Levels of the one-dimensional well (1 + 4|x|)/(1 + |x|)⁴, from integrals of the potential

On the whole line, H = −d²/dx² − g v(x), with v = (1 + 4|x|)/(1 + |x|)⁴. Write its levels as −κ², with κ₁ > κ₂ > …. Bound κ₁ for g = 0.15, 0.5, 1.2, 2, 4 and 10, using only integrals of v and its derivatives. Relative errors are in brackets.

Bounds are rounded outwards (lower ones down, upper ones up). Percentages come from the printed numbers.

The Faddeev–Zakharov trace identities say that Σκ = I₁ + m₀, Σκ³ = I₃ − 3m₂, Σκ⁵ = I₅ + 5m₄ and Σκ⁷ = I₇ − 7m₆. The I are the Korteweg–de Vries integrals below, and mₙ = −∫₀^∞ kⁿ ln|t(k)| dk/π, where t is the transmission amplitude. Since |t| ≤ 1, the mₙ are moments of a positive measure, and dropping them gives bounds that alternate in direction.

Here, for x > 0, v′ = −12x/(1 + x)⁵ and v″ = 12(4x − 1)/(1 + x)⁶. Over the whole line, and enclosed in interval arithmetic,
∫v = 2
∫v² = 34/35 ≈ 0.97142857
∫v³ = 38/55 ≈ 0.69090909
∫v⁴ = 2774/5005 ≈ 0.554245754
∫v′² = 8/7 ≈ 1.14285714
∫vv′² = 48/65 ≈ 0.73846154
∫v″² = 160/11 ≈ 14.5454545

I₁ = (1/4)∫gv ≈ 0.50000000g
I₃ = (3/16)∫g²v² ≈ 0.18214286g²
I₅ = (5/32)∫(g³v³ − g²v′²/2) ≈ 0.10795455g³ − 0.089285714g²
I₇ = (35/256)∫(g⁴v⁴ − 2g³vv′² + g²v″²/5) ≈ 0.075775787g⁴ − 0.20192308g³ + 0.39772727g²

For g ≤ 1.2 there is exactly one level: I₁ > 0 requires one, a wall at x = 0 removes at most one, and a validated node count finds none on either side of it. So κ₁ lies above I₁ and I₅^(1/5) (if I₅ > 0), and below I₃^(1/3) and I₇^(1/7). Cauchy–Schwarz does better: m₂² ≤ m₀m₄ raises the lower bound, and m₄² ≤ m₂m₆ lowers the upper one. Errors are measured from the middle of the node count's interval.
- g = 0.15: the four integrals are about 0.0750000, 0.00409821, −0.00164458 and 0.00830573. So κ₁ is above 0.075 (39%), and below 0.161 (32%) and 0.505 (313%). Cauchy–Schwarz leaves 0.079 (35%) to 0.156 (28%), and node counting gives 0.1223 < κ₁ < 0.1224.
- g = 0.5: the four integrals are about 0.250000, 0.0455357, −0.00882711 and 0.0789274. So κ₁ is above 0.250 (24%), and below 0.358 (9.3%) and 0.696 (113%). Cauchy–Schwarz leaves 0.279 (15%) to 0.352 (7.5%), and node counting gives 0.3274 < κ₁ < 0.3275.
- g = 1.2: the four integrals are about 0.600000, 0.262286, 0.0579740 and 0.380933. So κ₁ is above 0.600 (4.2%) and 0.565 (9.8%), and below 0.641 (2.3%) and 0.872 (39%). Cauchy–Schwarz leaves 0.615 (1.8%) to 0.6359 (1.5%), and node counting gives 0.62636 < κ₁ < 0.62637.

With any number of levels, κ₁³ ≤ I₃, κ₁⁷ ≤ I₇ and κ₁² ≥ I₅/I₃. If κ₁³ has to exceed I₃/2, then κ₁⁵ + (I₃ − κ₁³)^(5/3) ≥ I₅ is stronger.
- g = 2: the four integrals are about 1.00000, 0.728571, 0.506494 and 1.18794. So κ₁ is below 0.8999 (0.81%) and 1.025 (15%), and above 0.833 (6.7%) and 0.868 (2.8%). As I₁ exceeds the best upper bound, there are at least two levels. Node counting gives 0.89270 < κ₁ < 0.89271, and numerically κ ≈ 0.8927 and 0.1226, whose cubes make up 98% of I₃.
- g = 4: the four integrals are about 2.000000, 2.914286, 5.480520 and 12.83916. So κ₁ is below 1.429 (1.4%) and 1.440 (2.2%), and above 1.371 (2.7%) and 1.4030 (0.41%). As I₁ exceeds the best upper bound, there are at least two levels. Node counting gives 1.40871 < κ₁ < 1.40872, and numerically κ ≈ 1.4087, 0.47227 and 0.12687, whose cubes make up 99.6% of I₃.
- g = 10: the four integrals are about 5.00000, 18.2143, 99.0260 and 595.608. So κ₁ is below 2.64 (6.3%) and 2.4913 (0.32%), and above 2.33 (6.2%) and 2.472 (0.45%). As I₁ exceeds twice the best upper bound, there are at least three levels. Node counting gives 2.48323 < κ₁ < 2.48324, and numerically κ ≈ 2.4832, 1.3516, 0.73199, 0.31713, 0.10703 and 0.012229, whose cubes make up 99.96% of I₃.